The saturation field of a Heisenberg magnet on an infinite decorated chain of three sites per cell

Site i has spin sᵢ and spin vector Sᵢ (ħ = 1). H is the sum of h over all shifts of the site numbers by multiples of 3. When −BΣᵢ Sᵢᶻ is added, the fully polarized state is a ground state exactly when B ≥ B*. Enclose B* for
  (a) h = 2S₁·S₃ + 2S₁·S₅ + S₂·S₃ + 2S₂·S₅ + 2S₂·S₆, with all spins 3/2
  (b) h = S₁·S₃ + 2S₁·S₅ + S₂·S₃ + S₂·S₅ + S₂·S₆, with all spins 1/2
  (c) h = 2S₁·S₃ + S₁·S₅ + S₂·S₃ + 2S₂·S₅ + 2S₂·S₆, with all spins 1/2

Bounds are rounded outwards (lower ones down, upper ones up). Percentages come from the rounded numbers as printed.

(a) Put nᵢ = sᵢ − Sᵢᶻ ≥ 0 and let J be the couplings. Counted from the polarized state, the energy is Σ Jnᵢnⱼ + Σ (B − Σⱼ Jsⱼ)nᵢ plus the transverse exchange. With |A|² = A†A, that exchange is the cross part of W/2, where
  W = (3/2)|S₁⁺ + S₃⁺|² + (1/4)|S₁⁺ + 2S₃⁺|² + (1/2)|4S₁⁺ + S₅⁺|² + |S₂⁺ + S₅⁺|² + (1/4)|S₂⁺ + 4S₆⁺|² + |S₂⁺ + S₅⁺ + S₆⁺|² + translates.
The rest of W is Σ κᵢSᵢ⁻Sᵢ⁺, and Sᵢ⁻Sᵢ⁺ = nᵢ(2sᵢ + 1 − nᵢ) ≤ 2sᵢnᵢ. Both W and Σ Jnᵢnⱼ are nonnegative and can be dropped. So no number of flips lowers the energy once B ≥ Σⱼ Jsⱼ + κᵢsᵢ at every site:
site | Σⱼ Jsⱼ | κᵢ | field
1 | 6 | 3/2 + 1/4 + 8 = 39/4 | 165/8
2 | 27/2 | 1/2 + 1 + 1 + 1/4 + 1 + 1 = 19/4 | 165/8
3 | 15/2 | 3/2 + 1 + 4 + 1 = 15/2 | 75/4
So B* ≤ 165/8.

One magnon, made by Σ uᵢSᵢ⁻, lowers the energy if B < Σ Jsᵢsⱼ(uᵢ − uⱼ)²/Σ sᵢuᵢ². With u = (1, 5, 0), changing sign from cell to cell,
  B* ≥ [(9/2)·1² + (9/2)·6² + (27/4)·5² + (9/2)·10²]/[(3/2)·1² + (3/2)·5²] = 1047/52 ≥ 20.1346.

Hence 20.1346 ≤ B* ≤ 20.625, a gap of 2.4% of the lower bound.

(b) Now
  W = (1/4)|S₁⁺ + 4S₃⁺|² + (1/4)|2S₁⁺ + S₅⁺|² + (1/2)|3S₁⁺ + S₅⁺|² + |S₂⁺ + S₅⁺ + S₆⁺|² + translates.
It is enough that B reach these fields:
site | Σⱼ Jsⱼ | κᵢ | field
1 | 3/2 | 1/4 + 1 + 9/2 = 23/4 | 35/8
2 | 3 | 1/4 + 1/2 + 1 + 1 = 11/4 | 35/8
3 | 3/2 | 4 + 1 = 5 | 4
So B* ≤ 35/8.

With u = (1, 3, 0), changing sign from cell to cell,
  B* ≥ [(1/4)·1² + (1/2)·4² + (1/2)·3² + (1/4)·6²]/[(1/2)·1² + (1/2)·3²] = 4.35.

Hence 4.35 ≤ B* ≤ 4.375, a gap of 0.57% of the lower bound.

(c) Now
  W = 2|S₁⁺ + S₃⁺|² + (1/4)|4S₁⁺ + S₅⁺|² + |S₂⁺ + S₅⁺|² + (1/4)|S₂⁺ + 4S₆⁺|² + |S₂⁺ + S₅⁺ + S₆⁺|² + translates.
It is enough that B reach these fields:
site | Σⱼ Jsⱼ | κᵢ | field
1 | 3/2 | 2 + 4 = 6 | 9/2
2 | 4 | 1/4 + 1 + 1 + 1/4 + 1 + 1 = 9/2 | 25/4
3 | 5/2 | 2 + 4 + 1 = 7 | 6
So B* ≤ 25/4.

With u = (1, 8, 1), changing sign from cell to cell,
  B* ≥ [(3/4)·9² + (1/4)·7² + (1/2)·16²]/[1² + (1/2)·8²] = 67/11 ≥ 6.0909.

Hence 6.0909 ≤ B* ≤ 6.25, a gap of 2.6% of the lower bound.